A correlation in the repulsive lattice gas on a three-dimensional net with coordination 4

The infinite net has sites A, B and C in each cell (x,y,z). The bonds are A–B, A–C, A–C(1,0,0), A–C(0,−1,0), B–B(0,0,1), B–C and their translates, where a bare letter means cell 0. Each site holds n = 0 or 1 particles. The Boltzmann weight has a factor (3/5)^(nᵢnⱼ) for each bond and 4^nᵢ for each site. Bound ⟨nᵢnⱼ⟩ on sites A and C(1,0,0), averaged over the lattice's symmetries, in any periodic Gibbs state.

Bounds are rounded outwards (lower ones down, upper ones up), and the gaps between them come from the printed numbers.

Averaging over lattice symmetries keeps a state Gibbs. In a Gibbs state any finite set of free sites has Boltzmann probabilities given its boundary (the Dobrushin–Lanford–Ruelle equations), but the boundary's distribution is unknown. So any quantity's average lies between its least and greatest conditional mean, and terms that average to zero by symmetry may be added to it first. The tables give these conditional means, with one boundary state for each distinct row of means, and in each ⟨X⟩ is the wanted average.

Let site 0 = A be free, with the boundary 1 = B, 2 = C, 3 = C(1,0,0), 4 = C(0,−1,0). Take X = (n₀n₃ + n₀n₄)/2, Y = n₀, V = (n₃ + n₄)/2 and W = (n₂ + n₃ + n₄)/3. By symmetry ⟨Y⟩ = ⟨V⟩ and ⟨Y⟩ = ⟨W⟩.
boundary | odds 0:1 | X | Y | V | W | X + (1/3)(Y − V) − (1/12)(Y − W) | X + (3/5)(Y − V) − (2/7)(Y − W)
0000 | 1:4 | 0 | 4/5 | 0 | 0 | 0.200 | 0.251
0001 | 5:12 | 6/17 | 12/17 | 1/2 | 1/3 | 0.391 | 0.370
0011 | 25:36 | 36/61 | 36/61 | 1 | 2/3 | 0.460 | 0.366
0100 | 5:12 | 0 | 12/17 | 0 | 1/3 | 0.204 | 0.317
0101 | 25:36 | 18/61 | 36/61 | 1/2 | 2/3 | 0.332 | 679/1830
0111 | 125:108 | 108/233 | 108/233 | 1 | 1 | 0.329 | 0.295
1000 | 5:12 | 0 | 12/17 | 0 | 0 | 0.176 | 0.222
1001 | 25:36 | 18/61 | 36/61 | 1/2 | 1/3 | 0.304 | 0.276
1011 | 125:108 | 108/233 | 108/233 | 1 | 2/3 | 0.302 | 0.200
1100 | 25:36 | 0 | 36/61 | 0 | 1/3 | 385/2196 | 0.281
1101 | 125:108 | 54/233 | 108/233 | 1/2 | 2/3 | 0.237 | 0.268
1111 | 625:324 | 324/949 | 324/949 | 1 | 1 | 0.177 | 0.134
X + (1/3)(Y − V) − (1/12)(Y − W) is least at 1100, so ⟨X⟩ ≥ 385/2196. X + (3/5)(Y − V) − (2/7)(Y − W) is greatest at 0101, so ⟨X⟩ ≤ 679/1830.

Let sites 0 = A and 1 = B be free, with the boundary 2 = C, 3 = C(1,0,0), 4 = C(0,−1,0), 5 = B(0,0,1), 6 = B(0,0,−1). Take X = (n₀n₃ + n₀n₄)/2, Y = n₀, V = (n₃ + n₄)/2 and W = (n₂ + n₃ + n₄)/3. By symmetry ⟨Y⟩ = ⟨V⟩ and ⟨Y⟩ = ⟨W⟩.
boundary | odds 00:01:10:11 | X | Y | V | W | X + (3/8)(Y − V) − (1/11)(Y − W) | X + (1/2)(Y − V) − (1/4)(Y − W)
00000 | 5:20:20:48 | 0 | 68/93 | 0 | 0 | 0.208 | 0.183
00001 | 25:60:100:144 | 0 | 244/329 | 0 | 0 | 0.211 | 0.185
00011 | 125:180:500:432 | 0 | 0.753 | 0 | 0 | 0.214 | 0.188
00100 | 25:100:60:144 | 102/329 | 204/329 | 1/2 | 1/3 | 0.329 | 0.298
00101 | 125:300:300:432 | 0.316 | 0.633 | 1/2 | 1/3 | 0.339 | 0.308
00111 | 625:900:1500:1296 | 0.3235 | 0.6471 | 1/2 | 1/3 | 0.350 | 0.319
01100 | 125:500:180:432 | 0.495 | 0.495 | 1 | 2/3 | 0.321 | 0.285
01101 | 625:1500:900:1296 | 0.508 | 0.508 | 1 | 2/3 | 0.338 | 0.302
01111 | 3125:4500:4500:3888 | 0.5238 | 0.5238 | 1 | 2/3 | 0.358 | 0.321
10000 | 125:300:300:432 | 0 | 0.633 | 0 | 1/3 | 0.210 | 0.242
10001 | 625:900:1500:1296 | 0 | 0.647 | 0 | 1/3 | 0.214 | 0.245
10011 | 3125:2700:7500:3888 | 0 | 0.662 | 0 | 1/3 | 0.218 | 0.249
10100 | 625:1500:900:1296 | 0.2541 | 0.5082 | 1/2 | 2/3 | 0.272 | 0.298
10101 | 3125:4500:4500:3888 | 0.262 | 0.524 | 1/2 | 2/3 | 0.284 | 0.310
10111 | 15625:13500:22500:11664 | 0.2699 | 0.5398 | 1/2 | 2/3 | 0.296 | 0.32152
11100 | 3125:7500:2700:3888 | 0.38273 | 0.38273 | 1 | 1 | 0.20737 | 0.228
11101 | 15625:22500:13500:11664 | 0.3976 | 0.3976 | 1 | 1 | 0.226 | 0.247
11111 | 78125:67500:67500:34992 | 0.413 | 0.413 | 1 | 1 | 0.246 | 0.266
X + (3/8)(Y − V) − (1/11)(Y − W) is least at 11100, so ⟨X⟩ ≥ 0.2073. X + (1/2)(Y − V) − (1/4)(Y − W) is greatest at 10111, so ⟨X⟩ ≤ 0.3216.

Let sites 0 = A, 1 = B and 2 = C be free, with the boundary 3 = C(1,0,0), 4 = C(0,−1,0), 5 = B(0,0,1), 6 = B(0,0,−1), 7 = A(−1,0,0), 8 = A(0,1,0). Take X = (n₀n₃ + n₀n₄ + n₂n₇ + n₂n₈)/4, Y = (n₀ + n₂)/2 and V = (n₃ + n₄ + n₇ + n₈)/4. By symmetry ⟨Y⟩ = ⟨V⟩.
boundary | X | Y | V | X + (5/13)(Y − V) | X + (5/17)(Y − V)
000000 | 0 | 0.666 | 0 | 0.256 | 0.196
000001 | 0.136 | 0.611 | 1/4 | 0.275 | 0.242
000011 | 0.2087 | 0.5538 | 1/2 | 0.2294 | 0.225
000100 | 0 | 0.678 | 0 | 0.261 | 0.199
000101 | 0.1394 | 0.6233 | 1/4 | 0.283 | 0.249
000111 | 0.2153 | 0.5658 | 1/2 | 0.241 | 0.235
001100 | 0 | 0.690 | 0 | 0.265 | 0.203
001101 | 0.1430 | 0.6364 | 1/4 | 0.292 | 0.257
001111 | 0.2225 | 0.5787 | 1/2 | 0.253 | 0.246
010001 | 0.279 | 0.558 | 1/2 | 0.301 | 0.296
010011 | 0.3583 | 0.5013 | 3/4 | 0.263 | 0.285
010101 | 0.285 | 0.571 | 1/2 | 0.312 | 0.306
010111 | 0.3679 | 0.5140 | 3/4 | 0.277 | 0.298
011101 | 0.29219 | 0.58439 | 1/2 | 0.325 | 0.31701
011111 | 0.378 | 0.528 | 3/4 | 0.293 | 0.313
110011 | 0.4449 | 0.4449 | 1 | 0.231 | 0.282
110111 | 0.4576 | 0.4576 | 1 | 0.249 | 0.298
111111 | 0.4716 | 0.4716 | 1 | 0.268 | 0.316
X + (5/13)(Y − V) is least at 000011, so ⟨X⟩ ≥ 0.2294. X + (5/17)(Y − V) is greatest at 011101, so ⟨X⟩ ≤ 0.3171.

Using every such identity gives a linear program for the boundary states' probabilities. Each row below adds one set of free sites, which replaces any that it contains. Gaps are relative to |⟨nᵢnⱼ⟩|, which is 0.280 at the last row's midpoint.
region added | unknowns | ⟨nᵢnⱼ⟩ ≥ | ⟨nᵢnⱼ⟩ ≤ | gap | time
each single site | 21 | 0.220 | 0.316 | 34% | 0.01 s
A, B | 18 | 0.220 | 0.311 | 33% | <0.01 s
A, C | 32 | 0.239 | 0.308 | 25% | 0.01 s
C(0,−1,0), A | 68 | 0.269 | 0.291 | 7.9% | 0.03 s
A, B, C | 57 | 0.270 | 0.291 | 7.5% | 0.02 s
B(0,−1,0), C(0,−1,0), A | 117 | 0.272 | 0.288 | 5.7% | 0.03 s
B(0,−1,0), C(0,−1,0), A, B | 109 | 0.273 | 0.287 | 5.0% | 0.03 s
A, B, C, A(0,1,0), B(0,1,0) | 320 | 0.2760 | 0.2848 | 3.1% | 0.2 s
A, C, C(1,0,0), A(0,1,0), A(1,1,0), C(1,1,0) | 632 | 0.2784 | 0.2817 | 1.2% | 0.7 s
A, B, C, C(1,0,0), A(0,1,0), A(1,1,0), C(1,1,0) | 1,136 | 0.2790 | 0.2812 | 0.79% | 11 s

In row 8, the range is [0.1866, 0.4103] from one region and its own symmetries alone, [0.2709, 0.2881] with identities between single sites and [0.2759, 0.2848] with those between pairs. The largest shifts, in total variation, that each neighbour alone can cause in a site's distribution sum to as much as 4×0.12664 ≈ 0.507, so Dobrushin's criterion proves the Gibbs state unique. With the weight (3/5)^(nᵢnⱼ) changed to w^(nᵢnⱼ), row 8 gives [0.0567, 0.0890] at w = 1/4, [0.1320, 0.1573] at w = 2/5, [0.4090, 0.4109] at w = 3/4 and [0.4878, 0.4884] at w = 5/6.